Borromean windows of ABCD and its parts, in Gaussian wells

Particles move in the three-dimensional continuum at zero total momentum, with H = Σkᵢpᵢ² + gΣxᵢⱼ v(rᵢⱼ), p = −i∇ and v(r) = −exp(−r²). Here k = ħ²/2m is 1 for A, 1 for B, 1/3 for C and 1/2 for D, and x is 1 for AB, 0.47 for AC, 0.64 for AD, 0.33 for BC, 0.75 for BD and 0.33 for CD. For ABC, ABD, ACD, BCD and ABCD, numbered as written, bound the critical g above which H has negative spectrum. Which can be bound while none of their parts is?

Bounds are rounded outwards (lower ones down, upper ones up), which can only narrow a proved window. The table's ratios come from the printed bounds, and are also rounded outwards.

Counting nodes at zero energy shows that p² + gv first binds at g₀ ∈ [2.684, 2.6841]. So a pair binds at g₀(kᵢ + kⱼ)/x, which is in [5.368, 5.369] for AB, [7.614, 7.615] for AC, [6.290, 6.291] for AD, [10.844, 10.845] for BC, [5.368, 5.369] for BD and [6.777, 6.779] for CD.
If the kinetic energy T is at least Σaᵢⱼpᵢⱼ², with each pᵢⱼ conjugate to rᵢⱼ, then H ≥ 0 for g ≤ g₀ min(a/x). The naive shares (kᵢ + kⱼ)/(number of bodies − 1) drop each pair's overall motion, and Hall and Post's (kᵢ + kⱼ)(mᵢ + mⱼ)/Σm do not. Better still, take a simplex with squared edges Dᵢⱼ, put (Dⱼₗ − Dᵢₗ)/2Dᵢⱼ of each spectator's pₗ into pᵢⱼ, match T whenever pᵢ = −pⱼ and the rest vanish, and tune D until a is nearly proportional to x. Shares and their equations are exact rationals, used unrounded, and decimals of a/x are rounded down. In the other direction, a trial state has negative energy above g = ⟨T⟩/⟨−Σxv⟩.

ABC. For AB, AC and BC, the naive a/x = (1, 1.418, 2.020) gives 2.684, and Hall and Post's (4/5, 2.269, 3.232) gives only 2.147. Edges D₁₂ = 36, D₁₃ = 38 and D₂₃ = 41 give p₁₂ = (p₁ − p₂)/2 + (1/24)p₃, p₁₃ = (p₁ − p₃)/2 + (5/76)p₂ and p₂₃ = (p₂ − p₃)/2 + (1/41)p₁. Matching needs
a₁₂ + 0.1885 a₁₃ + 0.2262 a₂₃ ≈ 2
0.2101 a₁₂ + a₁₃ + 0.2750 a₂₃ ≈ 1.333
0.2934 a₁₂ + 0.3201 a₁₃ + a₂₃ ≈ 1.333
so T ≈ 1.718 p₁₂² + 0.8163 p₁₃² + 0.5681 p₂₃². Now a/x ≥ (1.717, 1.736, 1.721), and nothing binds up to 4.608. A Gaussian with ⟨r²⟩ ≈ (2.91, 3.04, 3.26) has ⟨T⟩ ≤ 2.324 and ⟨Σxv⟩ ≤ −0.3458, so its energy is negative from g = 6.721.

ABD. For AB, AD and BD, the naive a/x = (1, 1.171, 1) gives 2.684, and Hall and Post's (1, 1.757, 3/2) gives 2.684. Edges D₁₂ = 60, D₁₃ = 55 and D₂₃ = 51 give p₁₂ = (p₁ − p₂)/2 − (1/30)p₃, p₁₃ = (p₁ − p₃)/2 − (9/110)p₂ and p₂₃ = (p₂ − p₃)/2 − (5/102)p₁. Matching needs
a₁₂ + 0.3385 a₁₃ + 0.3014 a₂₃ ≈ 2
0.2844 a₁₂ + a₁₃ + 0.2034 a₂₃ ≈ 1.5
0.2178 a₁₂ + 0.1749 a₁₃ + a₂₃ ≈ 1.5
so T ≈ 1.383 p₁₂² + 0.8946 p₁₃² + 1.042 p₂₃². Now a/x ≥ (1.382, 1.397, 1.389), and nothing binds up to 3.709. A Gaussian with ⟨r²⟩ ≈ (3.20, 2.98, 2.80) has ⟨T⟩ ≤ 2.486 and ⟨Σxv⟩ ≤ −0.4587, so its energy is negative from g = 5.420.

ACD. For AC, AD and CD, the naive a/x = (1.418, 1.171, 1.262) gives 3.142, and Hall and Post's (1.891, 1.171, 2.104) gives 3.142. Edges D₁₂ = 80, D₁₃ = 79 and D₂₃ = 62 give p₁₂ = (p₁ − p₂)/2 − (17/160)p₃, p₁₃ = (p₁ − p₃)/2 − (9/79)p₂ and p₂₃ = (p₂ − p₃)/2 − (1/124)p₁. Matching needs
a₁₂ + 0.3769 a₁₃ + 0.2581 a₂₃ ≈ 1.333
0.3675 a₁₂ + a₁₃ + 0.2420 a₂₃ ≈ 1.5
0.1550 a₁₂ + 0.1491 a₁₃ + a₂₃ ≈ 0.8333
so T ≈ 0.7847 p₁₂² + 1.078 p₁₃² + 0.5510 p₂₃². Now a/x ≥ (1.669, 1.684, 1.669), and nothing binds up to 4.479. A Gaussian with ⟨r²⟩ ≈ (3.20, 3.16, 2.58) has ⟨T⟩ ≤ 1.801 and ⟨Σxv⟩ ≤ −0.2752, so its energy is negative from g = 6.545.

BCD. For BC, BD and CD, the naive a/x = (2.020, 1, 1.262) gives 2.684, and Hall and Post's (2.693, 1, 2.104) gives 2.684. Edges D₁₂ = 51, D₁₃ = 41 and D₂₃ = 38 give p₁₂ = (p₁ − p₂)/2 − (1/34)p₃, p₁₃ = (p₁ − p₃)/2 − (13/82)p₂ and p₂₃ = (p₂ − p₃)/2 − (5/38)p₁. Matching needs
a₁₂ + 0.4337 a₁₃ + 0.3989 a₂₃ ≈ 1.333
0.2803 a₁₂ + a₁₃ + 0.1357 a₂₃ ≈ 1.5
0.2215 a₁₂ + 0.1166 a₁₃ + a₂₃ ≈ 0.8333
so T ≈ 0.5599 p₁₂² + 1.267 p₁₃² + 0.5616 p₂₃². Now a/x ≥ (1.696, 1.689, 1.701), and nothing binds up to 4.533. A Gaussian with ⟨r²⟩ ≈ (3.62, 2.93, 2.76) has ⟨T⟩ ≤ 1.780 and ⟨Σxv⟩ ≤ −0.2691, so its energy is negative from g = 6.615.

ABCD. For AB, AC, AD, BC, BD and CD, the naive a/x = (2/3, 0.9456, 25/32, 1.346, 2/3, 0.8417) gives 1.789, and Hall and Post's (4/7, 1.621, 1.004, 2.308, 6/7, 1.803) gives only 1.533. Edges D₁₂ = 108, D₁₃ = 103, D₁₄ = 95, D₂₃ = 106, D₂₄ = 92 and D₃₄ = 83 give p₁₂ = (p₁ − p₂)/2 + (1/72)p₃ − (1/72)p₄, p₁₃ = (p₁ − p₃)/2 − (1/103)p₂ − (6/103)p₄, p₁₄ = (p₁ − p₄)/2 − (8/95)p₂ − (2/19)p₃, p₂₃ = (p₂ − p₃)/2 − (5/212)p₁ − (9/212)p₄, p₂₄ = (p₂ − p₄)/2 − (13/184)p₁ − (1/8)p₃ and p₃₄ = (p₃ − p₄)/2 − (4/83)p₁ − (7/83)p₂. Matching needs
a₁₂ + 0.2598 a₁₃ + 0.3413 a₁₄ + 0.2741 a₂₃ + 0.3256 a₂₄ + 0.0013 a₃₄ ≈ 2
0.2363 a₁₂ + a₁₃ + 0.3663 a₁₄ + 0.2270 a₂₃ + 0.0030 a₂₄ + 0.3005 a₃₄ ≈ 1.333
0.2641 a₁₂ + 0.3116 a₁₃ + a₁₄ + 0.00036 a₂₃ + 0.1843 a₂₄ + 0.2041 a₃₄ ≈ 1.5
0.2641 a₁₂ + 0.2404 a₁₃ + 0.00044 a₁₄ + a₂₃ + (25/64) a₂₄ + 0.3415 a₃₄ ≈ 1.333
0.2363 a₁₂ + 0.0024 a₁₃ + 0.1729 a₁₄ + 0.2943 a₂₃ + a₂₄ + 0.1728 a₃₄ ≈ 1.5
0.00077 a₁₂ + 0.1951 a₁₃ + 0.1558 a₁₄ + 0.2093 a₂₃ + (9/64) a₂₄ + a₃₄ ≈ 0.8333
so T ≈ 1.191 p₁₂² + 0.5606 p₁₃² + 0.7643 p₁₄² + 0.3976 p₂₃² + 0.9000 p₂₄² + 0.3941 p₃₄². Now a/x ≥ (1.190, 1.192, 1.194, 1.204, 1.200, 1.194), and nothing binds up to 3.193. A Gaussian with ⟨r²⟩ ≈ (3.25, 3.14, 2.91, 3.25, 2.84, 2.60) has ⟨T⟩ ≤ 3.145 and ⟨Σxv⟩ ≤ −0.6743, so its energy is negative from g = 4.665.

Sums of correlated Gaussians (their number and time in brackets) give upper bounds. A cluster also has negative spectrum once any part of it does, which gives the better upper bound 5.369 for ABC (from AB). The last column is the critical g relative to the g at which one of the cluster's pairs first binds, so it is at most 1.
cluster | critical g ≥ | ≤, small basis | ≤, large basis | ratio
ABC | 4.608 | 5.469 (8, 0.1 s) | 5.373 (32, 0.5 s) | [0.858, 1.000]
ABD | 3.709 | 4.485 (8, 0.09 s) | 4.438 (32, 0.7 s) | [0.690, 0.827]
ACD | 4.479 | 5.411 (8, 0.09 s) | 5.354 (32, 0.5 s) | [0.711, 0.852]
BCD | 4.533 | 5.384 (8, 0.1 s) | 5.295 (32, 0.6 s) | [0.844, 0.987]
ABCD | 3.193 | 4.081 (10, 0.2 s) | 4.028 (48, 1.6 s) | [0.594, 0.751]
For ABC no window below the pair's 5.368 is proved. ABD is bound with no bound part for 4.438 < g ≤ 5.368. ACD is bound with no bound part for 5.354 < g ≤ 6.290. BCD is bound with no bound part for 5.295 < g ≤ 5.368. ABCD has negative spectrum before any pair does, but ABD is only excluded up to 3.709, so which of them binds first is undecided.